Pair creation of bosons on a graph of six sites and six bonds

The a are boson annihilation operators. Enclose the lowest eigenvalue E₀ of
  (a) H = 6a₁†a₁ + 10a₂†a₂ + 6a₃†a₃ + 10a₄†a₄ + 10a₅†a₅ + 6a₆†a₆ − (2a₁a₂ + 2a₂a₃ + 2a₂a₄ − a₂a₅ − a₄a₅ − 2a₅a₆ + h.c.)
  (b) H = 10a₁†a₁ + 9a₂†a₂ + 7a₃†a₃ + 9a₄†a₄ + 9a₅†a₅ + 9a₆†a₆ + (2a₁a₂ + a₂a₃ + 2a₂a₄ + a₂a₅ + 2a₄a₅ + 2a₅a₆ + h.c.)

Bounds are rounded outwards (lower ones down, upper ones up). Percentages come from the rounded numbers as printed.

(a) Write |A|² for A†A, and share each pair term between the squares of its two sites:
  |10a₁ − a₂†|² = 1 + 100a₁†a₁ + a₂†a₂ − (10a₁a₂ + h.c.)
  |−3a₁† + 18a₂ − 3a₃† − 2a₄† + a₅†|² = 23 + 9a₁†a₁ + 324a₂†a₂ + 9a₃†a₃ + 4a₄†a₄ + a₅†a₅ − (54a₁a₂ − 9a₃†a₁ − 6a₄†a₁ + 3a₅†a₁ + 54a₂a₃ + 36a₂a₄ − 18a₂a₅ − 6a₄†a₃ + 3a₅†a₃ + 2a₅†a₄ + h.c.)
  |−a₂† + 10a₃|² = 1 + a₂†a₂ + 100a₃†a₃ − (10a₂a₃ + h.c.)
  |−2a₂† + 18a₄ + a₅†|² = 5 + 4a₂†a₂ + 324a₄†a₄ + a₅†a₅ − (36a₂a₄ + 2a₅†a₂ − 18a₄a₅ + h.c.)
  |a₂† + a₄† + 18a₅ + 3a₆†|² = 11 + a₂†a₂ + a₄†a₄ + 324a₅†a₅ + 9a₆†a₆ + (a₄†a₂ + 18a₂a₅ + 3a₆†a₂ + 18a₄a₅ + 3a₆†a₄ + 54a₅a₆ + h.c.)
  |a₅† + 10a₆|² = 1 + a₅†a₅ + 100a₆†a₆ + (10a₅a₆ + h.c.)
Subtracting these from H with weights 1/20, 1/36, 1/20, 1/36, 1/36, 1/20 leaves R, where
  180R = −222 + 135a₁†a₁ + 137a₂†a₂ + 135a₃†a₃ + 155a₄†a₄ + 161a₅†a₅ + 135a₆†a₆ − (45a₃†a₁ + 30a₄†a₁ − 15a₅†a₁ + 5a₄†a₂ − 10a₅†a₂ + 15a₆†a₂ + 30a₄†a₃ − 15a₅†a₃ − 10a₅†a₄ + 15a₆†a₄ + h.c.).
Its quadratic part is diagonally dominant, hence nonnegative, so E₀ ≥ −37/30 ≥ −1.2334.

For an upper bound, take (16 + 2a₁†a₂† + 2a₂†a₃† + 2a₂†a₄† − a₂†a₅† − a₄†a₅† − 2a₅†a₆†)|0⟩. With amplitudes v₀ and vᵢⱼ, pair couplings g and frequencies ω, the energy is 2v₀Σ gᵢⱼvᵢⱼ + Σ (ωᵢ + ωⱼ)vᵢⱼ² over the squared norm. So ⟨H⟩ = [32·(−18) + 16·4 + 16·4 + 20·4 + 20 + 20 + 16·4]/274 = −132/137 ≤ −0.9635.

Hence −1.2334 ≤ E₀ ≤ −0.9635, a gap of 28% of the trial energy's depth below the vacuum (at 0). Numerically (uncertified) E₀ ≈ −1.0950, so the lower bound has 51% of the slack.

(b) Take
  |9a₁ + a₂†|² = 1 + 81a₁†a₁ + a₂†a₂ + (9a₁a₂ + h.c.)
  |2a₁† + 16a₂ + a₃† + 2a₄† + a₅†|² = 10 + 4a₁†a₁ + 256a₂†a₂ + a₃†a₃ + 4a₄†a₄ + a₅†a₅ + (32a₁a₂ + 2a₃†a₁ + 4a₄†a₁ + 2a₅†a₁ + 16a₂a₃ + 32a₂a₄ + 16a₂a₅ + 2a₄†a₃ + a₅†a₃ + 2a₅†a₄ + h.c.)
  |a₂† + 12a₃|² = 1 + a₂†a₂ + 144a₃†a₃ + (12a₂a₃ + h.c.)
  |a₂† + 8a₄ + a₅†|² = 2 + a₂†a₂ + 64a₄†a₄ + a₅†a₅ + (8a₂a₄ + a₅†a₂ + 8a₄a₅ + h.c.)
  |a₂† + 2a₄† + 16a₅ + 2a₆†|² = 9 + a₂†a₂ + 4a₄†a₄ + 256a₅†a₅ + 4a₆†a₆ + (2a₄†a₂ + 16a₂a₅ + 2a₆†a₂ + 32a₄a₅ + 4a₆†a₄ + 32a₅a₆ + h.c.)
  |a₅† + 8a₆|² = 1 + a₅†a₅ + 64a₆†a₆ + (8a₅a₆ + h.c.)
Subtracting these from H with weights 1/9, 1/32, 1/24, 1/8, 1/32, 1/8 leaves R, where
  288R = −323 + 252a₁†a₁ + 199a₂†a₂ + 279a₃†a₃ + 216a₄†a₄ + 207a₅†a₅ + 252a₆†a₆ − (18a₃†a₁ + 36a₄†a₁ + 18a₅†a₁ + 18a₄†a₂ + 36a₅†a₂ + 18a₆†a₂ + 18a₄†a₃ + 9a₅†a₃ + 18a₅†a₄ + 36a₆†a₄ + h.c.).
Its quadratic part is diagonally dominant, hence nonnegative, so E₀ ≥ −323/288 ≥ −1.1216.

For an upper bound, take (16 − 2a₁†a₂† − a₂†a₃† − 2a₂†a₄† − a₂†a₅† − 2a₄†a₅† − 2a₅†a₆†)|0⟩. So ⟨H⟩ = [32·(−18) + 19·4 + 16 + 18·4 + 18 + 18·4 + 18·4]/274 = −125/137 ≤ −0.9124.

Hence −1.1216 ≤ E₀ ≤ −0.9124, a gap of 23% of the trial energy's depth below the vacuum (at 0). Numerically E₀ ≈ −1.0346, so the upper bound has 58% of the slack.